Pairing of 44 active electrons in levels of a periodic 3×3×3 tight-binding lattice: quasi-spin bounds

Above one frozen level, the model keeps three levels at ε = 0, 3, 6 (in model units), with room for 6, 12, 8 time-reversed pairs. Of the 44 electrons, one in level 1 and one in level 3 stay unpaired (seniority 2), and their fixed energy 6 is left out. With p_j pairs in level j, and S₊ = Σ S_j₊ creating a pair in any state,
H = 6 p₂ + 12 p₃ − G S₊S₋, G = 0.25.
Bound the lowest energy E in this sector.

Bounds are rounded outwards (lower ones down, upper ones up), and the terms that go into them to the safe side. Gaps come from the printed numbers, unless stated otherwise.

Blocking leaves Ω = 5, 12, 7 places for 21 pairs. The levels are quasi-spins 5/2, 6, 7/2, with S_j₊S_j₋ = p_j(Ω_j − p_j + 1). The Fermi sea p = (5, 12, 4) gives E ≤ 120 − 0.25·(5·1 + 12·1 + 4·4) = 111.75. The total quasi-spin is ≤ 12, so its Casimir gives S₊S₋ ≤ 21·4 = 84 and E ≥ 120 − 0.25·84 = 99. The state φ that attains 84 fills each level to 7/8, and has energy (7/8)·156 − 21 ≤ 115.50.

Hole pairs as bosons. The full levels have Σ 2ε_jΩ_j = 156, and S₊S₋ = S₋S₊ + 18. Since Ω_j − p_j ≥ S_j₋S_j₊/Ω_j, Cauchy–Schwarz shows that each of the 3 missing pairs takes away at most z, for any z > 12 with G Σ Ω_j/(z − 2ε_j) ≤ 1. At z = 15.001 that sum is 0.25·(5/15.001 + 12/9.001 + 7/3.001) < 1, so E ≥ 156 − 4.5 − 3·15.001 ≥ 106.49.

Two-level pieces. Write H as a sum of two pieces, each with one step of the spectrum and a share of G, so that E is at least the sum of their minima. With q pairs above level k, a piece is tridiagonal in q, for two quasi-spins that Perron–Frobenius makes maximal.
k | piece | quasi-spins | q | lowest ≥
1 | 6 q − 0.0025 S₊S₋ | 5/2, 19/2 | 16 to 19 | 95.827
2 | 6 q − 0.2475 S₊S₋ | 17/2, 7/2 | 4 to 7 | 11.805
Piece 1 has diagonal (95.8275, 101.8525, 107.8875, 113.9325) and off-diagonal −0.0025·(√255, √288, √171). Shifted by −95.827, its pivots are 0.000500, 2.84, 12.1, 18 > 0.
Piece 2 has diagonal (15.8325, 18.3675, 21.8925, 26.4075) and off-diagonal −0.2475·(√255, √384, √315). Shifted by −11.805, its pivots are 4.03, 2.68, 1.32, 0.027 > 0.
Summing both, E ≥ 107.63.

Barta. No off-diagonal element of H is positive, so E is at least the least local energy Hψ/ψ of any ψ > 0. With the amplitude Π x_j^p_j on each placement of the 21 pairs, Hψ/ψ = Σ 2ε_j p_j − G[21 + (Σ p_j/x_j)(Σ (Ω_j − p_j) x_j)]. For x = 1, 0.6, 0.2, the five lowest of the 10 fillings p and the highest are
(2, 12, 7): 156 − 0.25·(21 + 57·3) ≥ 108.000
(5, 9, 7): 138 − 0.25·(21 + 55·1.8) ≥ 108.000
(5, 12, 4): 120 − 0.25·(21 + 45·0.6) ≥ 108.000
(3, 11, 7): 150 − 0.25·(21 + 56.3334·2.6) ≥ 108.133
(4, 10, 7): 144 − 0.25·(21 + 55.6667·2.2) ≥ 108.133
(4, 12, 5): 132 − 0.25·(21 + 49·1.4) ≥ 109.600
So E ≥ 108.000.

Cauchy–Schwarz. Here the hole ordering S₊S₋ = S₋S₊ + 18 does better. With weights w = 0.093, 0.401, 0.506 of sum 1, S₋S₊ ≤ Σ S_j₋S_j₊/w_j, so H ≥ Σ f_j(p_j) − 4.5 with convex f_j:
f₁ = −(0.25/0.093)(p + 1)(5 − p), increments −8.06, −2.69, 2.69, 8.06, 13.44
f₂ = 6 p − (0.25/0.401)(p + 1)(12 − p), increments −0.23, 1.01, 2.26, 3.51, …, 13.48
f₃ = 12 p − (0.25/0.506)(p + 1)(7 − p), increments 9.53, 10.52, 11.51, 12.49, 13.48, 14.47, 15.46
The 21 smallest increments end at 13.48 (next: 13.48) and give p = (5, 12, 4), so E ≥ 0 + 72 + 40.588 − 4.5 ≥ 108.088.

The projected BCS state (S₁₊ + 0.57 S₂₊ + 0.18 S₃₊)²¹|blocked⟩/21! has a squared norm of about 1.07×10⁻¹⁰, the t²¹ coefficient of (1 + t)⁵ (1 + 0.3249 t)¹² (1 + 0.0324 t)⁷. It has ⟨p⟩ ≈ 4.93, 11.5, 4.60 and, from unrounded values, Σ 2ε_j⟨p_j⟩ ≤ 124.00313 and ⟨S₊S₋⟩ ≥ 62.41254, so E ≤ 124.00313 − 0.25·62.41254 ≤ 108.4000. Barta's least and greatest local energies Hψ/ψ for a converged ψ > 0 (10 components, 10 ms) give 108.3947 ≤ E ≤ 108.3948, with ⟨p⟩ ≈ 4.93, 11.5, 4.58. That upper bound is a gain of 3.3552 on the sea, of which this projected state misses 0.15%.

The column G = 0.25 gives the gap from each lower bound above to 108.3948, as a share of that gain. The other two use their own gains, and retuned, unrounded bounds.
method | G = 0.0625 | G = 0.25 | G = 1 | time
Casimir | 1890% | 280% | 40% | <1 ms
bosons | 268% | 57% | 17% | 40 ms
two-level pieces | 20% | 23% | 2.4% | 20 ms
Barta | 34% | 12% | 0.51% | 20 ms
Cauchy–Schwarz | 0.19% | 9.1% | 9.2% | 40 ms